Rydberg blockade on a 39-site patch of the maple-leaf lattice, at detuning Δ = 0

39 atoms sit on a triangular grid of spacing 1 (dots are empty):
   .   .   .   1   .   .   .
 .   .   .   .   2   .   .   .
   3   4   .   5   6   7   .
 .   8   9  10  11  12  13   .
  14  15  16  17   .  18  19
20  21   .  22  23  24  25  26
  27  28  29  30  31  32   .
33  34  35  36   .  37   .   .
  38   .  39   .   .   .   .
A radius of 1.9 blockades 144 pairs. No such pair may be doubly excited. In units of half the Rabi frequency, H = −Σ σˣᵢ − Δk on the allowed configurations, where k counts excited atoms and Δ = 0. Bound the lowest energy E₀.

Bounds, including those on Hψ/ψ, ⟨k⟩ and the cliques' levels, are rounded outwards (lower ones down, upper ones up). Widths come from the printed bounds.

Keeping the blockade only inside the cliques {1,2,5}, {3,4,8,9}, {6,7,12,13}, {10,11,16,17}, {14,15,20,21}, {18,19,25,26}, {22,23,30,31}, {24,32,37}, {27,33,34,38}, {28,29,35,36}, {39} enlarges the space, which can only lower the energy. Each clique is then a superatom whose drive grows as √size, with lowest level −√4 = −2, −√3 > −1.733 and −√1 = −1, so E₀ ≥ −8×2 − 2×1.733 − 1 = −20.466.

Off-diagonal elements are ≤ 0, so E₀ ≥ min Hψ/ψ for any ψ > 0 (Barta). The N(k) configurations with k excitations leave at most F(k) atoms free to be excited. Take ψ = 0.53ᵏ. Then Hψ/ψ (last column) is lowest for an excited set that leaves the most free:
k | N | such a set | F | −k/0.53 − 0.53F ≥
0 | 1 | {} | 39 | −20.67
1 | 39 | {1} | 36 | −20.97
2 | 597 | {1,3} | 31 | −20.21
3 | 4657 | {1,38,39} | 28 | −20.51
4 | 20,202 | {1,3,38,39} | 23 | −19.74
5 | 50,248 | {4,14,28,38,39} | 20 | −20.04
6 | 71,832 | {1,4,14,28,38,39} | 17 | −20.34
7 | 57,807 | {1,4,14,16,28,38,39} | 13 | −20.1
8 | 24,709 | {1,4,6,14,16,28,38,39} | 9 | −19.87
9 | 4892 | {1,4,6,14,16,28,30,38,39} | 5 | −19.64
10 | 303 | {1,4,14,16,19,28,30,32,38,39} | 2 | −19.93
11 | 3 | {1,4,6,14,16,19,28,30,32,38,39} | 0 | −20.76
So this ψ gives E₀ ≥ −20.97. From above, ψ = 0.45ᵏ weights the rows by N×0.2025ᵏ, mostly k = 1 (6.1%), k = 2 (19.0%), k = 3 (30.0%), k = 4 (26.3%), k = 5 (13.3%) and k = 6 (3.8%). The unrounded weights give ⟨k⟩ ≥ 3.336, so E₀ ≤ −(2/0.45)⟨k⟩ ≤ −14.82.

Now let ψ be any function of k. Barta gives E₀ ≥ −20.1 if every ratio r(k) = ψ(k+1)/ψ(k) has F(k)r(k) ≤ 20.1 − k/r(k−1). Rounding each down:
  r(0) = 20.1/39 → 0.5153
  r(1) = (20.1 − 1/0.5153)/36 → 0.5044
  r(2) = (20.1 − 2/0.5044)/31 → 0.5204
  r(3) = (20.1 − 3/0.5204)/28 → 0.5119
  r(4) = (20.1 − 4/0.5119)/23 → 0.5341
  r(5) = (20.1 − 5/0.5341)/20 → 0.5369
  r(6) = (20.1 − 6/0.5369)/17 → 0.5249
  r(7) = (20.1 − 7/0.5249)/13 → 0.5203
  r(8) = (20.1 − 8/0.5203)/9 → 0.5249
  r(9) = (20.1 − 9/0.5249)/5 → 0.5907
  r(10) = (20.1 − 10/0.5907)/2 → 1.5854
and finally 20.1 − 11/1.5854 ≈ 13 ≥ 0. This is a tridiagonal eigenproblem with squared off-diagonals (k+1)F(k) = 39, 72, 93, 112, 115, 120, 119, 104, 81, 50, 22. Rayleigh's upper bound replaces F(k) by its mean (k+1)N(k+1)/N(k), giving 39, 2²×597/39 ≈ 61.2, 3²×4657/597 ≈ 70.2, 4²×20202/4657 ≈ 69.4, 5²×50248/20202 ≈ 62.2, 6²×71832/50248 ≈ 51.5, 7²×57807/71832 ≈ 39.4, 8²×24709/57807 ≈ 27.4, 9²×4892/24709 ≈ 16.0, 10²×303/4892 ≈ 6.19, 11²×3/303 ≈ 1.20.

Barta's and Rayleigh's bounds, each optimized separately, with parameters counted after symmetry and widths relative to the 15.3746 that driving provably gains:
  ψ(k), from the two tridiagonal eigenvalues (11 parameters, 0.1 s): [−20.0933, −14.8682], 34%
  a factor per excited atom (39 parameters, 3 s): [−19.7814, −15.2838], 29%
  × a function of k (49 parameters, 11 s): [−18.2787, −15.2973], 19%
  × a factor per free atom (87 parameters, 42 s): [−15.9261, −15.3681], 3.6%
  eigenvector (all 235,290 configurations, 2 s): [−15.3747, −15.3746]

Eigenvectors also give E₀ ≥ −14.4886 at Δ = −0.25 and −16.3486 at 0.25. By concavity in Δ, the ground state's ⟨k⟩ lies between 4(15.3746 − 14.4886) = 3.544 and 4(16.3486 − 15.3746) = 3.896.